Weighted cluster bounds for the attractive Hubbard model on a chain with triangles, four-rings and four sites per cell at n = 3/2

Spin-½ electrons move on an infinite one-dimensional lattice with sites A, B, C and D in each cell. Each cell's bonds, with the far end's cell offset in brackets, are of five types:
  α: A–B, A–D
  β: A–C
  γ: B–C, C–D
  δ: A–A(1)
  ζ: D–B(1)
Coordination numbers are 5 for A, and 3 for B, C and D.

  H = −Σ_bonds t T_ij + Σ_sites U d_i,

with T_ij = Σ_σ (c†_iσ c_jσ + h.c.), n_i = n_i↑ + n_i↓ and d_i = n_i↑ n_i↓. Here t = 1 and U = −3. There are n = 3/2 electrons per site, or 6 per cell, and e is the ground-state energy per site. How well do clusters of 2 to 8 sites, and stars, bound e from below?

Bounds are rounded outwards (lower ones down, upper ones up), and levels are rounded down unless marked “about”; a tiny safety margin can shift even round values. Unless stated otherwise, gaps and percentages come from the printed numbers.

Single bonds. Sharing each site's terms equally among its bonds writes H − μ Σ n_i, with μ = 1, as a sum of two-site operators h.
  α, 2 per cell (1 = A, 2 = B): h = −T_12 − 0.6 d_1 − d_2 − 0.2 n_1 − (1/3) n_2. With N = 0 to 4 electrons the lowest levels are 0, −4/15 − (1/15)√226 ≥ −1.2689, −3.0128, −1.6 − (1/15)√241 ≥ −2.6350 and −8/3.
  β, 1 per cell (1 = A, 2 = C): the same h as α.
  γ, 2 per cell (1 = B, 2 = C): h = −T_12 − (d_1 + d_2) − (1/3)(n_1 + n_2). The levels are 0, −4/3, −7/6 − 0.5√17 ≥ −3.2283, −3 and −10/3.
  δ, 1 per cell (1 = A, 2 = A): h = −T_12 − 0.6(d_1 + d_2) − 0.2(n_1 + n_2). The levels are 0, −1.2, −0.7 − 0.1√409 ≥ −2.7224, −2.2 and −2.
  ζ, 1 per cell (1 = D, 2 = B): the same h as γ.
A cell has ⟨Σ n_i⟩ = 6, so e ≥ [2 × (−3.0128) − 3.0128 + 2 × (−3.3334) − 2.7224 − 3.3334 + 1 × 6]/4 ≥ −3.9403.

Stars. Give each site its own terms, with μ = −1, and half of each of its bonds. Its neighbours then enter through a single orbital 2, with hopping ½√(Σt²).
  A: Σt² = 5 × 1², so h = −√1.25 T_12 − 3 d_1 + n_1, with lowest levels 0, 0.5 − 0.5√6 ≥ −0.7248, −2.2061, −1.5 and −1 for N = 0 to 4.
  B and D: Σt² = 3 × 1², so h = −√0.75 T_12 − 3 d_1 + n_1, with lowest levels 0, −0.5, −1.7764, −0.5√7 ≥ −1.3229 and −1 for N = 0 to 4.
  C: Σt² = 3 × 1², so h = −√0.75 T_12 − 3 d_1 + n_1, with lowest levels 0, −0.5, −1.7764, −0.5√7 ≥ −1.3229 and −1 for N = 0 to 4.
So e ≥ [−2.2061 + 2 × (−1.7764) − 1.7764 − 1 × 6]/4 ≥ −3.3839.

Upper bounds come from trial states. Uncorrelated sites, filled at random so as to minimize just the on-site terms, have energy −2.25. A BCS state (on-site pair amplitudes up to 0.33) gives e ≤ −2.8358. Matrix-product states of bond dimension 16, 40 and 100 give e ≤ −2.8384, −2.8607 and −2.8668. A gap is the distance from a lower bound to −2.8668, relative to the energy −2.25 + 2.8668 = 0.6168 gained over the uncorrelated sites.

Anderson's clusters. Averaging a ground state over the lattice's symmetries keeps its energy and gives equivalent terms equal means. The equivalent sites are B ~ D. So if a cluster operator h has the same total coefficient, for each type of term, as one cell of H − μ Σ n_i, then 4e − 6μ = ⟨h⟩, which is at least the lowest level λ of h over all sectors of particle number and Sᶻ. Each bound has its own best μ, and a cluster's means refer to a mixture of the lowest states of h with the right density. Several clusters (I, II, …) may share h, and then their λ add. In equal sharing, each of them counts once for every symmetric copy that it has per cell. The table gives the lower bound on e when each total is shared equally, and when the shares are optimized. Sites are named by position, so B1 is site B of cell 1.
row | sites | shape | bonds | largest sector | equal weights | optimized | gap | seconds
(a) | A0 B0 C0; A0 D0 B1; A0 D0 A1 | triangle; path; path | 1α 1β 1γ; 1α 1ζ; 1α 1δ | 9 | −3.5230 | −3.2442 | 61% | 0.2
(b) | A0 B0 C0; C0 D0 B1; A0 D0 A1 | triangle; path; path | 1α 1β 1γ; 1γ 1ζ; 1α 1δ | 9 | −3.4468 | −3.2659 | 65% | 0.2
(c) | A0 C0 D0 B1; A0 D0 A1 B1 | triangle, one dangling site; 4-ring | 1α 1β 1γ 1ζ; 2α 1δ 1ζ | 36 | −3.4985 | −3.1352 | 44% | 0.2
(d) | A0 C0 D0 B1; A0 C0 D0 A1 | triangle, one dangling site; triangle, one dangling site | 1α 1β 1γ 1ζ; 1α 1β 1γ 1δ | 36 | −3.3593 | −3.2076 | 55% | 0.2
(e) | A0 C0 D0 A1 B1 | triangle, 4-ring | 2α 1β 1γ 1δ 1ζ | 100 | −3.1862 | −3.1063 | 39% | 0.1
(f) | A0 C0 D0 A1 B1 C1 | two triangles, 4-ring | 2α 2β 2γ 1δ 1ζ | 400 | −3.0915 | −3.0915 | 36% | 0.2
(g) | A0 B0 C0 D0 A1 B1 | two triangles, 4-ring | 3α 1β 2γ 1δ 1ζ | 400 | −3.1099 | −3.0498 | 30% | 0.4
(h) | A0 B0 C0 D0 A1 B1 C1 | three triangles, 4-ring | 3α 2β 3γ 1δ 1ζ | 1225 | −3.0992 | −3.0364 | 27% | 1
(i) | A0 D0 A1 B1 C1 D1 A2 | two triangles, 4-ring, one dangling site | 3α 1β 2γ 2δ 1ζ | 1225 | −3.1163 | −2.9622 | 15% | 1
(j) | A0 B0 C0 D0 A1 B1 C1 D1 | four triangles, 4-ring | 4α 2β 4γ 1δ 1ζ | 4900 | −3.1400 | −3.0123 | 24% | 8
With equal weights (c), (h), (i) and (j) each lose to some smaller cluster. Optimized, (g) with 6 sites beats every equal-weight row. At equal size, optimized (i) beats (h) despite having fewer bonds.

Number the sites as listed, from 1. Row (a) has bonds α 12, β 13, γ 23 in I, α 12, ζ 23 in II and α 12, δ 13 in III. Its optimized weights, at μ = 0.05, round to
  h on I = −1.11 T_12 − T_13 − 2 T_23 + 0.2 d_1 − 1.58 d_2 − 3 d_3 − 0.71 n_1 − 0.88 n_2 − 0.05 n_3.
  h on II = −0.36 T_12 − T_23 + 0.18 d_1 − 2.81 d_2 − 1.29 d_3 − 0.27 n_1 + 0.56 n_2 + 0.01 n_3.
  h on III = −0.53 T_12 − T_13 − 2.51 d_1 − 0.87 d_3 − 0.32 d_2 + 0.75 n_1 + 0.18 n_3 + 0.21 n_2.
With 0, 1, 2, … electrons the lowest levels are about 0.00, −3.35, −7.47, −7.53, −7.659, −7.658, −7.660 on I; 0.00, −0.84, −2.81, −3.10, −3.315, −3.318, −3.320 on II; 0.00, −0.70, −2.303, −2.17, −2.302, −1.63, −1.42 on III. The proved minima give e ≥ [−7.6601 − 3.3201 − 2.3026 + 0.05 × 6]/4 = −3.2457. A separate certificate, not shown, has less rounded coefficients, and its own minima over all particle numbers give −3.2442.

Row (e) has bonds α 13 45, β 12, γ 23, δ 14, ζ 35. Its optimized weights, at μ = −0.35, round to
  h = −1.7 T_13 − 0.3 T_45 − T_12 − 2 T_23 − T_14 − T_35 − 2.27 d_1 − 0.73 d_4 − 5.3 d_3 − 0.7 d_5 − 3 d_2 + 0.28 n_1 + 0.07 n_4 + 0.7 n_3 + 0.35 n_2.
The levels are about 0.00, −2.96, −7.59, −8.12, −9.25, −9.50, −10.327, −9.99, −10.323, −9.49, −9.20. The proved minimum gives e ≥ [−10.3275 − 0.35 × 6]/4 ≥ −3.1069. A separate certificate with less rounded coefficients gives −3.1063.

Row (g) has bonds α 12 14 56, β 13, γ 23 34, δ 15, ζ 46. Its optimized weights, at μ = −0.45, round to
  h = −0.56 T_12 − 1.17 T_14 − 0.27 T_56 − T_13 − 0.59 T_23 − 1.41 T_34 − T_15 − T_46 − 2.34 d_1 − 0.66 d_5 − 0.21 d_2 − 4.91 d_4 − 0.88 d_6 − 3 d_3 + 0.39 n_1 + 0.06 n_5 − 0.21 n_2 + 1.07 n_4 + 0.04 n_6 + 0.45 n_3.
The levels are about 0.00, −2.30, −5.75, −6.48, −7.74, −8.25, −9.18, −9.23, −9.499, −9.28, −9.499, −8.71, −8.40. The proved minimum gives e ≥ [−9.4994 − 0.45 × 6]/4 ≥ −3.0499. A separate certificate with less rounded coefficients gives −3.0498.

Row (i) has bonds α 12 34 36, β 35, γ 45 56, δ 13 37, ζ 24. In its certificate, at μ = −0.45, h is the sum over rows of the coefficient times the average of the operators.
operators | equal share | mean at equal shares (uncertified) | optimized coefficient, rounded
T_ij on α bonds, total −2:
  T_12 | 1/3 | 0.51 | −0.22
  T_34 | 1/3 | 0.41 | −1.23
  T_36 | 1/3 | 0.32 | −0.55
T_ij on γ bonds, total −2:
  T_45 | 1/2 | 0.81 | −1.41
  T_56 | 1/2 | 0.24 | −0.59
T_ij on δ bonds, total −1:
  T_13 | 1/2 | 1.01 | −0.45
  T_37 | 1/2 | 0.95 | −0.55
d_i on A, total −3:
  d_1 | 1/3 | 0.74 | −0.23
  d_3 | 1/3 | 0.18 | −2.75
  d_7 | 1/3 | 0.83 | −0.02
d_i on B and D, total −6:
  d_2 | 1/3 | 0.67 | −1.01
  d_4 | 1/3 | 0.46 | −4.9
  d_6 | 1/3 | 0.91 | −0.09
n_i on A, total 0.45:
  n_1 | 1/3 | 1.70 | 0.1
  n_3 | 1/3 | 0.71 | 0.5
  n_7 | 1/3 | 1.80 | −0.15
n_i on B and D, total 0.9:
  n_2 | 1/3 | 1.56 | 0.07
  n_4 | 1/3 | 1.23 | 1.09
  n_6 | 1/3 | 1.89 | −0.26
The terms that leave no choice add −T_35 − T_24 − 3 d_5 + 0.45 n_5.
The levels are about 0.00, −2.21, −5.71, −6.42, −7.60, −7.98, −8.66, −8.81, −9.08, −9.08, −9.149, −9.08, −9.147, −8.66, −8.40. The proved minimum gives e ≥ [−9.1492 − 0.45 × 6]/4 = −2.9623. A separate certificate with less rounded coefficients gives −2.9622. Equal weights let ⟨n_7⟩ exceed ⟨n_3⟩ by 1.09, and the optimum brings both to about 1.37.

Reweighting (i) gains 0.1541, or 62% of its gap at equal weights. By the unrounded bounds of separate runs, reweighting only d_i gives 67% of that gain, only n_i gives 58% and only T_ij gives 17%. Reweighting all but d_i gives 77%, all but n_i gives 94% and all but T_ij gives 74%.

The gap 0.0954 of (i) splits among the terms of H by the difference of their uncertified means:
term | coefficient per site | mean in the bound | in the best trial state | part of the gap
T_ij on α bonds | −0.5 | 0.4406 | 0.5186 | −0.0390
T_ij on β bonds | −0.25 | 0.2674 | 0.2372 | 0.0076
T_ij on γ bonds | −0.5 | 0.6201 | 0.4592 | 0.0805
T_ij on δ bonds | −0.25 | 1.0564 | 0.8289 | 0.0569
T_ij on ζ bonds | −0.25 | 0.7525 | 0.6588 | 0.0234
d_i on A | −0.75 | 0.5386 | 0.5030 | 0.0267
d_i on B and D | −1.5 | 0.6808 | 0.6849 | −0.0062
d_i on C | −0.75 | 0.6503 | 0.7228 | −0.0544
These approximate parts add up to 0.0955.

Result: −2.9622 ≤ e ≤ −2.8668, a gap of 15%. The lower bound comes from the separate certificate for row (i). The best mean-field energy found, −2.8358, is too high by 0.0310 to 0.1264.